Three-spin clusters in a Heisenberg magnet on a graph of eight sites and ten bonds

Site i has spin sᵢ and spin vector Sᵢ (ħ = 1). Enclose the lowest eigenvalue E₀ of
  (a) H = 3S₁·S₂ + S₁·S₃ + 3S₂·S₄ + 2S₃·S₄ + S₃·S₅ + S₄·S₆ + 2S₄·S₇ + S₅·S₇ + 2S₆·S₈ + S₇·S₈, with all spins 1/2
  (b) H = S₁·S₂ + S₁·S₃ + 2S₂·S₄ + 2S₃·S₄ + 2S₃·S₅ + 4S₄·S₆ + 4S₄·S₇ + 4S₅·S₇ + 4S₆·S₈ + 2S₇·S₈, with all spins 1/2

Bounds are rounded outwards (lower ones down, upper ones up). Percentages come from the rounded numbers as printed.

(a) Giving each term its own lowest eigenvalue, E₀ ≥ −51/4. On the doublets of three spins ½, the swaps 2Sᵢ·Sⱼ + ½ act as reflections in mirrors 60° apart. So a cluster with couplings u, v, w has the levels −(u + v + w)/4 ± R/2, with R² = u² + v² + w² − uv − uw − vw, and a quartet at (u + v + w)/4. Split H into these parts:
  S₁·S₂ + S₁·S₃ has R² = 1 + 1 − 1 = 1, minimum −1
  2S₁·S₂ + 2S₂·S₄ has R² = 4 + 4 − 4 = 4, minimum −2
  (1/2)S₂·S₄ + (1/2)S₃·S₄ has R² = 1/4 + 1/4 − 1/4 = 1/4, minimum −1/2
  (1/2)S₂·S₄ + (1/2)S₄·S₇ has R² = 1/4, minimum −1/2
  (3/2)S₃·S₄ + (3/2)S₄·S₇ has R² = 9/4 + 9/4 − 9/4 = 9/4, minimum −3/2
  S₃·S₅ + S₅·S₇ has R² = 1, minimum −1
  S₄·S₆ + S₆·S₈ has R² = 1, minimum −1
  S₆·S₈ + S₇·S₈ has R² = 1, minimum −1
The shared terms add up: 1 + 2 = 3 for S₁·S₂; 2 + 1/2 + 1/2 = 3 for S₂·S₄; 1/2 + 3/2 = 2 for S₃·S₄, S₄·S₇; 1 + 1 = 2 for S₆·S₈. So E₀ ≥ −17/2 = −8.5.

For an upper bound, take 2a + 2b + 2c + d, where a = (1,2)(3,4)(5,7)(6,8), b = (1,3)(2,4)(5,7)(6,8), c = (1,2)(3,5)(4,7)(6,8), d = (1,2)(3,5)(4,6)(7,8) are products of singlets (↑↓ − ↓↑)/√2. Between two of them, Sᵢ·Sⱼ is −3/4 or 3/4 times the overlap if their bonds link i to j in an odd or even number of steps, and otherwise 0. So
  ⟨a|H|a⟩ = (3/4)(−3 − 2 − 1 − 2) = −6
  ⟨a|b⟩ = 1/2, ⟨a|H|b⟩ = (3/8)(−3 − 1 − 3 − 2 − 1 − 2) = −9/2
  ⟨a|c⟩ = 1/2, ⟨a|H|c⟩ = (3/8)(−3 − 2 − 1 − 2 − 1 − 2) = −33/8
  ⟨a|d⟩ = 1/4, ⟨a|H|d⟩ = (3/16)(−3 − 2 − 1 − 1 − 2 − 1 − 2 − 1) = −39/16
  ⟨b|H|b⟩ = (3/4)(−1 − 3 − 1 − 2) = −21/4
  ⟨b|c⟩ = 1/4, ⟨b|H|c⟩ = (3/16)(−3 − 1 − 3 − 2 − 1 − 2 − 1 − 2) = −45/16
  ⟨b|d⟩ = 1/8, ⟨b|H|d⟩ = (3/32)(−3 − 1 − 3 − 2 − 1 − 1 − 2 − 1 − 2 − 1) = −51/32
  ⟨c|H|c⟩ = (3/4)(−3 − 1 − 2 − 2) = −6
  ⟨c|d⟩ = 1/2, ⟨c|H|d⟩ = (3/8)(−3 − 1 − 1 − 2 − 2 − 1) = −15/4
  ⟨d|H|d⟩ = (3/4)(−3 − 1 − 1 − 1) = −9/2
and ⟨H⟩ = [4·(−6) + 8·(−9/2) + 8·(−33/8) + 4·(−39/16) + 4·(−21/4) + 8·(−45/16) + 4·(−51/32) + 4·(−6) + 4·(−15/4) − 9/2]/[4 + 8·(1/2) + 8·(1/2) + 4·(1/4) + 4 + 8·(1/4) + 4·(1/8) + 4 + 4·(1/2) + 1] = −1569/212 ≤ −7.4009.

Hence −8.5 ≤ E₀ ≤ −7.4009, a gap of 15% of the trial energy's depth below the spectrum's mean (at 0). Numerically (uncertified) E₀ ≈ −7.5635, so the lower bound has 85% of the slack.

(b) Term by term, E₀ ≥ −39/2. Split H into these parts:
  S₁·S₂ + S₁·S₃ has R² = 1, minimum −1
  2S₂·S₄ + 2S₃·S₄ has R² = 4, minimum −2
  2S₃·S₅ + 2S₅·S₇ has R² = 4, minimum −2
  2S₄·S₇ + 2S₅·S₇ has R² = 4, minimum −2
  2S₄·S₆ + 2S₄·S₇ has R² = 4, minimum −2
  2S₄·S₆ + 2S₆·S₈ has R² = 4, minimum −2
  2S₆·S₈ + 2S₇·S₈ has R² = 4, minimum −2
Here 2 + 2 = 4 for S₅·S₇, S₄·S₇, S₄·S₆, S₆·S₈. So E₀ ≥ −13.

For an upper bound, take 2a + 3b − 2c + d, where a = (1,3)(2,4)(5,7)(6,8), b = (1,2)(3,5)(4,7)(6,8), c = (1,2)(3,8)(4,6)(5,7), d = (1,2)(3,4)(5,6)(7,8). So
  ⟨a|H|a⟩ = (3/4)(−1 − 2 − 4 − 4) = −33/4
  ⟨a|b⟩ = 1/4, ⟨a|H|b⟩ = (3/16)(−1 − 1 − 2 − 2 − 2 − 4 − 4 − 4) = −15/4
  ⟨a|c⟩ = −1/4, ⟨a|H|c⟩ = (−3/16)(−1 − 1 − 2 − 2 − 4 − 4 − 4) = 27/8
  ⟨a|d⟩ = 1/4, ⟨a|H|d⟩ = (3/16)(−1 − 1 − 2 − 2 − 4 − 4 − 2) = −3
  ⟨b|H|b⟩ = (3/4)(−1 − 2 − 4 − 4) = −33/4
  ⟨b|c⟩ = −1/4, ⟨b|H|c⟩ = (−3/16)(−1 − 2 − 2 − 4 − 4 − 4 − 4 − 2) = 69/16
  ⟨b|d⟩ = 1/4, ⟨b|H|d⟩ = (3/16)(−1 − 2 − 2 − 4 − 4 − 4 − 4 − 2) = −69/16
  ⟨c|H|c⟩ = (3/4)(−1 − 4 − 4) = −27/4
  ⟨c|d⟩ = −1/4, ⟨c|H|d⟩ = (−3/16)(−1 − 2 − 2 − 4 − 4 − 4 − 4 − 2) = 69/16
  ⟨d|H|d⟩ = (3/4)(−1 − 2 − 2) = −15/4
and ⟨H⟩ = [4·(−33/4) + 12·(−15/4) − 8·(27/8) + 4·(−3) + 9·(−33/4) − 12·(69/16) + 6·(−69/16) + 4·(−27/4) − 4·(69/16) − 15/4]/[4 + 12·(1/4) − 8·(−1/4) + 4·(1/4) + 9 − 12·(−1/4) + 6·(1/4) + 4 − 4·(−1/4) + 1] = −2535/236 ≤ −10.7415.

Hence −13 ≤ E₀ ≤ −10.7415, a gap of 21% of the trial energy's depth below the spectrum's mean (at 0). Numerically E₀ ≈ −11.1168, so the lower bound has 83% of the slack.